Particular solutions in a convex heptagon

The vertices are A(0, 0), B(4, 1), C(5, 2), D(5, 4), E(4, 5), F(1, 5) and G(0, 1), anticlockwise. Enclose the lowest eigenvalues of the continuum −∇² with hard walls.

Bounds are rounded outwards (lower ones down, upper ones up), and the relative error ε is rounded up.

In polar coordinates about a corner, with θ = 0 on the next side and continuous across the polygon, write [ν] = J_ν(1.02r) sin νθ. If ν is a multiple of 180°/angle, this vanishes on both adjacent sides. The sum u of the terms below solves −∇²u = 1.02²u exactly, and is fitted to be small on the walls. Every fit starts from an accurate finite-element estimate of the level.

corner | angle | terms | r, θ at (2.5, 3) | value there
A | 75.96° | −3.3[2.370] | 3.905, 36.2° | −1.423
B | 149.04° | 1.26[1.208] − 2.61[2.416] − 0.05[3.623] | 2.500, 81.9° | 0.936
C | 135° | −0.17[4/3] + 1.44[8/3] + 0.92[4] | 2.693, 68.2° | −0.193
D | 135° | 2.59[4/3] + 2.17[8/3] − 2.52[4] | 2.693, 66.8° | 1.571
E | 135° | 1.31[4/3] − 1.7[8/3] | 2.500, 53.1° | 0.337
F | 104.04° | 3.95[1.730] + 1[3.460] | 2.500, 50.9° | 1.986
G | 165.96° | 1.64[1.085] + 4.16[2.169] − 2.13[3.254] | 3.202, 128.7° | −2.212

side | u at its midpoint, corner by corner | proved bound on its size along the side
AB | −0.3228 − 1.3351 − 0.3456 + 0.5069 + 1.4919 = −0.0047 | 0.017
BC | −0.1460 − 0.1357 + 1.0017 − 0.5067 − 0.1986 = 0.0147 | 0.019
CD | 0.227 − 0.298 + 0.610 − 0.180 − 0.352 = 0.007 | 0.029
DE | 0.7517 − 1.0374 + 0.2551 + 0.2278 − 0.1931 = 0.0041 | 0.0058
EF | 0.0949 − 0.4619 + 0.6927 + 1.0563 − 1.3741 = 0.0079 | 0.0084
FG | −0.562 + 1.048 − 0.467 + 0.686 − 0.682 = 0.023 | 0.026
GA | 0.3073 + 0.0889 − 0.1401 − 0.3042 + 0.0436 = −0.0045 | 0.0080

On the disc of radius 1.9 about (2.5, 3), the angular mean of u is 1.002 J₀(1.02r), whose square integrates to 1.002²π×1.9²(J₀² + J₁²), with J₀ = 0.260 and J₁ = 0.580 at the rim. So ‖u‖ ≥ 2.14. Then ε = (wall maximum)√area/‖u‖ ≤ 0.029√19/2.14 ≤ 0.060, and Moler–Payne puts a level between 1.02²/(1 ± ε), in [0.98, 1.11]. It is λ₁, since finite elements prove λ₂ ≥ 2.35. Longer sums, with the wavenumber refitted, give:

terms | relative error ε | lower | upper | time
24 | 0.0074 | 1.038 | 1.054 | 0.3 s
32 | 0.00086 | 1.0449 | 1.0468 | 0.3 s
40 | 3.5×10⁻⁵ | 1.045775 | 1.045849 | 0.3 s
48 | 9.9×10⁻⁶ | 1.045801 | 1.045823 | 0.4 s

With one corner left out and all 40 terms placed at the others, ε is 0.018 without B (ν = 1.208), 0.013 without D (ν = 4/3), 0.012 without E (ν = 4/3), 0.011 without C (ν = 4/3), 0.0039 without G (ν = 1.085), 0.0031 without F (ν = 1.730) and 0.00029 without A (ν = 2.370).

Higher levels are enclosed in the same way, and numbered by finite-element bounds on their neighbours.

level | the one before ≤ | the next ≥ | ε, 48 terms | enclosure
2 | 1.05 | 2.81 | 1.6×10⁻⁵ | 2.370028 to 2.370105
3 | 2.38 | 3.96 | 7.7×10⁻⁶ | 2.838870 to 2.838915
4 | 2.84 | 4.95 | 7.2×10⁻⁵ | 4.01676 to 4.01735